Bose–Hubbard model on the square brush at filling 1/2

Each site of the infinite square brush (a square lattice of A sites, each with one B site hanging from it) holds any number of bosons, n = b†b. An A site (1/2 of all) has 4 square bonds and 1 pendant bond, and a B site has 1 pendant bond.
H = −Σ_square K_ij − ¼ Σ_pendant K_ij + Σ u_i, with K_ij = b_i†b_j + h.c. and u = 10n(n − 1).
Bound e, the lowest energy per site at mean density ⟨n⟩ = 1/2.

Bounds and percentage ranges are rounded outwards (lower ends down, upper ends up). Gaps and other percentages come from the printed numbers.

Anderson's bound writes H as a sum of overlapping cluster Hamiltonians h, each at least its lowest level. Single bonds need no chemical potential here. Each h conserves N = Σ n, so small N can be diagonalized (levels at or near the minimum are rounded down, to certified floors). For the tail of large N, h is bounded by a sum of one-site floors, since ±K_ij ≤ n_i + n_j.
A square bond has h = −K₁₂ + (4/17)(u₁ + u₂). On |1, 1⟩, |2, 0⟩ (symmetrized) it is [0, −2; −2, 80/17]. For N = 0…2 the lowest levels are 0, −1.0001, −0.735. For whole n the floor is (40/17)n² − (57/17)n ≥ 3n − 4 on each end, so h ≥ 3N − 8, which is at least 1 from N = 3 on.
A pendant bond, from A to B, has h = −¼K₁₂ + (1/17)u₁ + u₂. On |0, 2⟩, |1, 1⟩, |2, 0⟩ it is [20, −¼√2, 0; −¼√2, 0, −¼√2; 0, −¼√2, 20/17]. For N = 0…2 the lowest levels are 0, −0.2501, −0.104. For whole n the floor is (10/17)n² − (57/68)n ≥ n − 45/34 on A and 10n² − 10.25n ≥ n − 1.25 on B, so h ≥ N − 175/68, which is at least 0.4264 from N = 3 on.
So e ≥ −1.0001 + 1/2 × (−0.2501) ≥ −1.126.

For the star of bonds around an A site, let h be 0.55u + 0.01n at the centre, plus the mean of 0.45u + 0.04n − 2K over its 4 square neighbours, plus u + 0.05n − 0.25K for its pendant neighbour. For N = 0…7 the lowest levels are 0, −1.02, −1.418, −1.593, −1.5949, −1.421, −0.888, 0.785. For whole n the floor is 5.5n² − 7.74n ≥ 2n − 4.24 on the centre, 1.125n² − 1.615n ≥ 2n − 2.73 on each of 4 tips and 10n² − 10.2n ≥ 2n − 2.2 on one tip, so h ≥ 2N − 17.36, which is at least −1.36 from N = 8 on. The stars add up to H with u replaced by u + 0.05n, so e ≥ −0.025 + 1/2 × (−1.5949) ≥ −0.823.

Trial states bound e from above. The best Gutzwiller product of one-site states that was found has probabilities P(0), P(1), … ≈ 0.441, 0.545, 0.014, <0.001, … with |⟨b⟩| = 0.62 on A, and 0.573, 0.427, <0.001, … with |⟨b⟩| = 0.50 on B. From its unrounded amplitudes, on-site energy 0.145 and hopping −0.837 give e ≤ −0.692. Products of clusters of 2 and 1 sites, holding 1/4 of the square bonds, give −0.702. Those of 4 and 1 sites, holding 1/2 of the square bonds, give −0.713.

In the table, a cluster's bonds first have equal weights within a class, each with its share of its ends. Then each u, n and bond gets its own weight. The chemical potential is optimized for every entry. Sectors up to the listed N (lower for a row's smaller clusters) are certified one by one, on symmetric states, which hold the lowest level by Perron–Frobenius. A double star is a bond and every bond that touches it. Gaps from the reweighted bounds to −0.713 are relative to T = 0.857, the size of the hopping energy in the cluster product.
clusters | sites | N ≤ | states in the largest sector | e ≥ (equal) | e ≥ (reweighted) | gap | seconds
bonds | 2, 2 | 24 | 25 | −1.126 | −1.126 | 48% | 0.3
4-rings + pendant bonds | 4, 2 | 6 | 16 | −0.917 | −0.913 | 23% | 0.1
stars | 6 | 9 | 233 | −0.823 | −0.822 | 13% | 0.4
two 4-rings on one bond + pendant bonds | 6, 2 | 9 | 518 | −0.886 | −0.868 | 18% | 0.5
double stars | 10, 6 | 14 | 37649 | −0.812 | −0.793 | 9.3% | 16

Once averaged over the lattice's symmetries, a state has the same ⟨n⟩, ⟨u⟩ and ⟨K⟩ throughout each class, and reweighting exploits that. The optimum of the equally weighted double stars has these uncertified averages (leaving out a cluster whose bonds' best weights are nearly 0, where any missing share lies):
part | averages | its best share of the class's u or K
α: 2 A sites of degree 5 | ⟨n⟩ = 0.61, ⟨u⟩ = 0.31 | 0.67
β: 6 A sites of degree 1 | ⟨n⟩ = 0.64, ⟨u⟩ = 0.31 | 0.32
γ: 2 B sites of degree 1 | ⟨n⟩ = 0.46, ⟨u⟩ = 0.001 | 0.99
1 square bond α–α | ⟨K⟩ = 0.73 | 0.28
6 square bonds α–β | ⟨K⟩ = 0.90 | 0.71
2 pendant bonds α–γ | ⟨K⟩ = 0.68 | 0.99
After reweighting, ⟨u⟩ = 0.30 on A sites, ⟨u⟩ = 0.001 on B sites, ⟨K⟩ = 0.86 on square bonds and ⟨K⟩ = 0.64 on pendant bonds. Leaving the weights of n, of u or of the bonds unoptimized gives −0.797, −0.804 or −0.810. With all weights free, also making equivalent sites agree on every P(n) up to n = 4 adds nothing visible. Thus −0.793 ≤ e ≤ −0.713, and the Gutzwiller bound is too high by 2.4% to 12% of T.

With the hopping scaled by s, using reweighted stars:
s | e ≥ | Gutzwiller e ≤ | its largest |⟨b⟩|
1/4 | −0.179 | −0.147 | 0.53
1/2 | −0.375 | −0.311 | 0.56
3/4 | −0.590 | −0.492 | 0.59
5/4 | −1.076 | −0.911 | 0.65
3/2 | −1.351 | −1.151 | 0.68
2 | −1.974 | −1.696 | 0.74
As e is concave in s, the true hopping energy at s = 1 is at least (−1.974 + 0.713)/1 = −1.261 and at most (−0.713 + 0.179)/0.75 = −0.712.